Lower bounds from spin-reflection positivity for a cuboctahedron in the attractive Hubbard model

The 12 sites have one orbital each, and the 24 bonds are 1–2–3, 4–5, 6–7, 8–9–10, 11–12, 1–3, 1–4, 1–5, 2–6, 2–8, 3–9, 3–10, 4–6, 4–7, 5–10, 5–12, 6–8, 7–11, 7–12, 8–11, 9–11 and 10–12. The Hamiltonian is H = −t Σ hᵢⱼ + U Σ nᵢ↑nᵢ↓, where hᵢⱼ = Σσ (c†ᵢσ cⱼσ + h.c.) hops along a bond. Here t = 1 and U = −3, so energies are in units of t.

E(N) is the lowest energy of this finite lattice model with N electrons. We certify E(14) and its even neighbours.

Bounds are rounded outwards (lower ones down, upper ones up, after a tiny safety margin that can shift even round values), unless marked ≈. Differences and percentages come from the printed numbers, and errors marked < are rounded up.

Every multiplet of 14 electrons has a state with seven of each spin. Its amplitudes form a 792×792 matrix W, indexed by the up and down occupations a and b. H acts as L(W) = TW + WT + D∘W, where T is the one-body operator for seven spinless fermions, ∘ multiplies entries and D(a, b) = −3a·b. So D is minus a Gram matrix.

Replacing a Hermitian W by |W| can't raise that term and changes no other, so some lowest state has W₀ ⪰ 0 (Lieb). If W ≻ 0 and L(W) ⪰ eW, then E(14) tr(W₀W) = tr(W₀L(W)) ≥ e tr(W₀W). This matrix form of Barta's bound needs only 792×792 factorizations for 627,264 amplitudes. The one-electron levels are −4, −2 (three times), 0 (three times) and 2 (five times). W = 1 has L(W) = 2T − 21, so the lowest seven give e ≈ 2×(−10.000) − 21 = −41.000. The best determinant found gives −32.24999 and a converged Lanczos vector −33.50836. Errors below are measured from the latter, as shares of the correlation energy between the two, 1.25837.

The matrix exp(−βT) is a number-projected BCS state, and multiplying its entries by exp(−gD), a Gutzwiller factor, keeps it positive. With tr W² = 1 and δ = 10⁻⁷ added to the diagonal, the largest e and the Rayleigh quotient bracket E(14) (a dash is below −100):

β | g = 0 | g = 0.05 | g = 0.1 | g = 0.2 | g = 0.3
0.3 | [−35.7, −30.4] | [−36.1, −29.8] | [−36.6, −29.1] | [−37.3, −27.5] | [−38.0, −26.1]
0.5 | [−57, −32.0] | [−34.7, −31.8] | [−35.1, −31.4] | [−36.0, −30.0] | [−36.8, −28.4]
0.7 | [–, −32.58] | [−42.6, −32.70] | [−34.29, −32.52] | [−35.2, −31.4] | [−36.0, −29.8]
1.5 | [–, −32.54] | [−71, −33.10] | [−42.5, −33.40] | [−36.0, −33.18] | [−35.0, −32.0]
3 | [–, −32.2] | [−89, −32.88] | [−71, −33.24] | [−63, −33.22] | [−64, −32.3]
10 | [–, −32.2] | [–, −32.86] | [–, −33.23] | [–, −33.22] | [–, −32.3]

The best lower bound here, at β = 0.7 and g = 0.1, errs by 62%, and the best upper bound, at β = 1.5 and g = 0.1, by 8.6%. The latter state's own lower bound is worse than that of W = 1. Lanczos vectors grown from W = 1 needn't be positive, so δ is tuned for their lower bounds.

steps | least eigenvalue of W | δ | E(14) ≥ | error | E(14) ≤ | error
4 | −0.03 | 0.1 | −37.17 | 291% | −30.925 | 205%
8 | −0.009 | 0.1 | −34.57 | 84% | −33.171 | 27%
12 | −9×10⁻⁴ | 0.01 | −34.58 | 85% | −33.5014 | 0.55%
16 | −6×10⁻⁵ | 3×10⁻⁴ | −33.68 | 14% | −33.50828 | 0.0064%
24 | 10⁻⁵ | 10⁻⁵ | −33.5143 | 0.47% | −33.50836 | <0.0008%

After 57 Lanczos steps, W's eigenvalues begin 0.880, 0.155, 0.155, 0.155 and 0.145. With δ = 10⁻⁹ it proves −33.50837 ≤ E(14) ≤ −33.50836, in 2.8 s. Other sectors go the same way.

N | size of W | free electrons | E(N) ≥ | E(N) ≤ | E(N) − E(N − 2)
8 | 495 | −20.000 | −24.9760 | −24.9759 | –
10 | 792 | −20.000 | −28.0663 | −28.0662 | [−3.0904, −3.0902]
12 | 924 | −20.000 | −30.9104 | −30.9103 | [−2.8442, −2.8440]
14 | 792 | −20.000 | −33.5084 | −33.5083 | [−2.5981, −2.5979]
16 | 495 | −16.000 | −34.1456 | −34.1455 | [−0.6373, −0.6371]
18 | 220 | −12.000 | −34.7030 | −34.7028 | [−0.5575, −0.5572]

So at N = 14 the next pair costs 1.9606 to 1.9610 more than the last, against 4.000 for free electrons.